Casimir bounds for spins 1/2 on a polyhedron of 6 triangles and 2 quadrilaterals

All 7 sites have spin s = 1/2. H = Σ J Sᵢ·Sⱼ over 13 bonds:
J = 1 on 1–2, 1–5, 1–7, 2–3, 2–4, 2–7, 3–4, 3–7, 4–5, 4–6, 5–6, 5–7, 6–7
Bound E₀, the lowest of its 128 energies, by splitting H into solvable pieces.

Bounds are rounded outwards (lower ones down, upper ones up). Gaps, the slack and its shares come from the printed numbers.

If H is a sum of pieces, E₀ is at least the sum of their lowest eigenvalues. S(A) sums the spins on the sites A, so S(A)² = Σ s(s+1) + 2Σ Sᵢ·Sⱼ. Two such spins of sizes a and b, coupled to c (written a ⊗ b → c), have S(A)·S(B) = [c(c+1) − a(a+1) − b(b+1)]/2. Images are under (2 5)(3 6).

Minimizing each bond, E₀ ≥ −13×(1/2)×(1/2 + 1) = −9.75. That would need S₇·S(1,2,3,5,6) = −5×0.75 = −3.75, below its minimum −1.75.

A star is a site with some of its neighbours. A linear program shares the couplings among stars:
  0.5 S₇·S(1,2,3,5,6) ≥ −0.5×(1/2)×(5/2 + 1) = −0.875
  0.5 S₂·S(1,3,4,7) ≥ −0.5×(1/2)×(2 + 1) = −0.75; likewise S₅·S(1,4,6,7)
  0.5 S₄·S(2,3,5,6) ≥ −0.5×(1/2)×(2 + 1) = −0.75
  0.5 S₁·S(2,5,7) ≥ −0.5×(1/2)×(3/2 + 1) = −0.625
  0.5 S₃·S(2,4,7) ≥ −0.5×(1/2)×(3/2 + 1) = −0.625; likewise S₆·S(4,5,7)
Pairs in several pieces get their full J: 2×0.5 = 1 on 1–2, 1–7, 2–3, 2–4, 2–7, 3–4, 3–7 (and pairs equivalent by symmetry). So E₀ ≥ −0.875 − 2×0.75 − 0.75 − 0.625 − 2×0.625 = −5. No weights do better: ⟨Sᵢ·Sⱼ⟩ = −0.25 on 1–2, 1–5, 2–7, 3–7, 5–7, 6–7; −0.75 on 1–7; −0.625 on 2–3, 5–6; −0.375 on 2–4, 3–4, 4–5, 4–6 obeys all such inequalities at this energy. But it makes S(2,3,4)² = 2.25 + 2×(−0.625 − 2×0.375) = −0.5, below its minimum 0.75.

Adding triangles:
  0.5 S₇·S(2,3,6) ≥ −0.5×(1/2)×(3/2 + 1) = −0.625; likewise S₇·S(3,5,6)
  0.5 S₁·S(2,5) ≥ −0.5×(1/2)×(1 + 1) = −0.5
  0.25 S(1,2,7)² ≥ 0.25×(1/2)×(3/2) = 0.1875; likewise S(1,5,7)²
  0.5 S(2,3,4)² ≥ 0.5×(1/2)×(3/2) = 0.375; likewise S(4,5,6)²
Pairs in several pieces get their full J: 2×0.5 = 1 on 1–2, 1–7, 2–7, 3–7 (and pairs equivalent by symmetry). Subtract the squares' s(s+1) terms, 4.5×0.75 = 3.375. So E₀ ≥ −2×0.625 − 0.5 + 2×0.1875 + 2×0.375 − 3.375 = −4. Bicliques such as S(4,7)·S(2,3,5,6) gain nothing.

S(A)², S(B)² and S(A)·S(B) commute, so mixed pieces are solvable too, bonded or not:
  (1/3) S(1…7)² ≥ (1/3)×(1/2)×(3/2) = 1/4
  (1/3) S(4,7)·S(2,3,5,6) + (5/57) S(2,3,5,6)² is least at 1 ⊗ 1 → 0: (1/3)×(−2) + (5/57)×2 = −28/57
  −(8/19) S₃·S(1,5,6) + (4/57) S(1,5,6)² is least at 1/2 ⊗ 3/2 → 2: −(8/19)×(3/4) + (4/57)×(15/4) = −1/19 [2 images]
  −(2/57) S₂·S(5,6) + (1/114) S(5,6)² is least at 1/2 ⊗ 1 → 3/2: −(2/57)×(1/2) + (1/114)×2 = 0 [2 images]
  −(22/57) S₃·S(1,5) + (11/114) S(1,5)² is least at 1/2 ⊗ 1 → 3/2: −(22/57)×(1/2) + (11/114)×2 = 0 [2 images]
  −(2/3) S₄·S(1,7) + (1/6) S(1,7)² is least at 1/2 ⊗ 1 → 3/2: −(2/3)×(1/2) + (1/6)×2 = 0
  −(44/57) S₂·S₅ ≥ −(44/57)×(1/2)×(1/2) = −11/57
Pairs in several pieces get their full J: 2/3 + 11/57 + 8/57 = 1 on 1–2; 2/3 + 8/57 − 22/57 − 8/19 = 0 on 1–3; 2/3 − 2/3 = 0 on 1–4, 4–7; 2/3 + 1/3 = 1 on 1–7, 2–4, 2–7, 3–4, 3–7; 2/3 + 10/57 + 8/57 + 1/57 = 1 on 2–3; 2/3 + 10/57 − 2×2/57 − 44/57 = 0 on 2–5; 2/3 + 10/57 − 2/57 − 22/57 − 8/19 = 0 on 2–6; 2/3 + 10/57 − 2×8/19 = 0 on 3–6 (and pairs equivalent by symmetry). Subtract the squares' s(s+1) terms, (220/57)×(3/4) = 55/19. So E₀ ≥ 1/4 − 28/57 − 2×1/19 − 11/57 − 55/19 = −261/76.

Any state's mean energy bounds E₀ from above. A collinear state with 2, 3, 5, 6 down frustrates 1–7, 2–3, 5–6 and gives −10×0.25 + 3×0.25 = −1.75. In a coupled state Sᵢ acts as gᵢS(A) (projection theorem), with g = 1 at first. Joining A to B adds the energy K times the product S(A)·S(B), where K = Σ J gᵢgⱼ over the bonds between them:
  Align S(2,5) to 1: g = 1/2.
  Align S(3,6) to 1: g = 1/2.
  Align S(4,7) to 1: g = 1/2.
  S₁ with S(2,5), 1/2 ⊗ 1 → 1/2: product (0.75 − 0.75 − 2)/2 = −1, K = 2×1×(1/2) = 1, energy −1; g scales by (0.75 − 1)/0.75 = −1/3 and 4/3.
  S(1,2,5) with S(3,6), 1/2 ⊗ 1 → 3/2: product (3.75 − 0.75 − 2)/2 = 0.5, K = 2×1×(1/2)×(2/3) = 2/3, energy 1/3; g scales by (0.75 + 0.5)/3.75 = 1/3 and 2/3.
  S(1,2,3,5,6) with S(4,7), 3/2 ⊗ 1 → 1/2: product (0.75 − 3.75 − 2)/2 = −2.5, K = 1×(−1/9)×(1/2) + 4×1×(2/9)×(1/2) + 4×1×(1/3)×(1/2) = 19/18, energy −95/36.
So E₀ ≤ −1 + 1/3 − 95/36 = −119/36, with S = 1/2.

method | certified E₀ | relative gap to −3.3538
13 bonds | ≥ −9.7500 | 191%
+ 71 stars | ≥ −5.0000 | 49%
+ 6 triangles | ≥ −4.0000 | 19%
+ 16 bicliques | ≥ −4.0000 | 19%
10 pieces as above | ≥ −3.4343 | 2.4%
best mixed pieces found (<0.1 s) | ≥ −3.4220 | 2.0%
SDP, ⟨O†O⟩ ≥ 0 for O linear in the spins (13 moments, <0.1 s) | ≥ −5.4969 | 64%
SDP, O quadratic (70 moments, <0.1 s) | ≥ −3.3810 | 0.81%
collinear | ≤ −1.7500 | 48%
coupled | ≤ −3.3055 | 1.4%
diagonalization (blocks ≤ 14, <0.1 s) | −3.3539 to −3.3538 | 0

Uncertified ⟨Sᵢ·Sⱼ⟩, averaged over images, in the ground state (coupled state in brackets): −0.484 (−0.500) on 1–2, 0.050 (0.139) on 1–7, 0.089 (0.167) on 2–3, −0.348 (−0.278) on 2–4, −0.220 (−0.278) on 2–7, −0.319 (−0.417) on 3–4, −0.420 (−0.417) on 3–7. The last split's slack, −3.3538 + 3.4343 = 0.0805, divides among its pieces by how far their means in that state (from unrounded correlations) exceed their minima:
piece | mean | minimum | share with images
(1/3) S(4,7)·S(2,3,5,6) + (5/57) S(2,3,5,6)² | −0.4563 | −28/57 | 43%
−(2/3) S₄·S(1,7) + (1/6) S(1,7)² | 0.0197 | 0 | 24%
−(22/57) S₃·S(1,5) + (11/114) S(1,5)² | 0.0059 | 0 | 15%
−(8/19) S₃·S(1,5,6) + (4/57) S(1,5,6)² | −0.0487 | −1/19 | 10%
−(2/57) S₂·S(5,6) + (1/114) S(5,6)² | 0.0027 | 0 | 7%
−(44/57) S₂·S₅ | −0.19229 | −11/57 | 1%
(1/3) S(1…7)² | 0.25 | 0.25 | 0%

Diagonalization finds S = 1/2 for the ground state. It puts other total spins, led by 3/2, above −2.3319, so at least 1.0219 higher.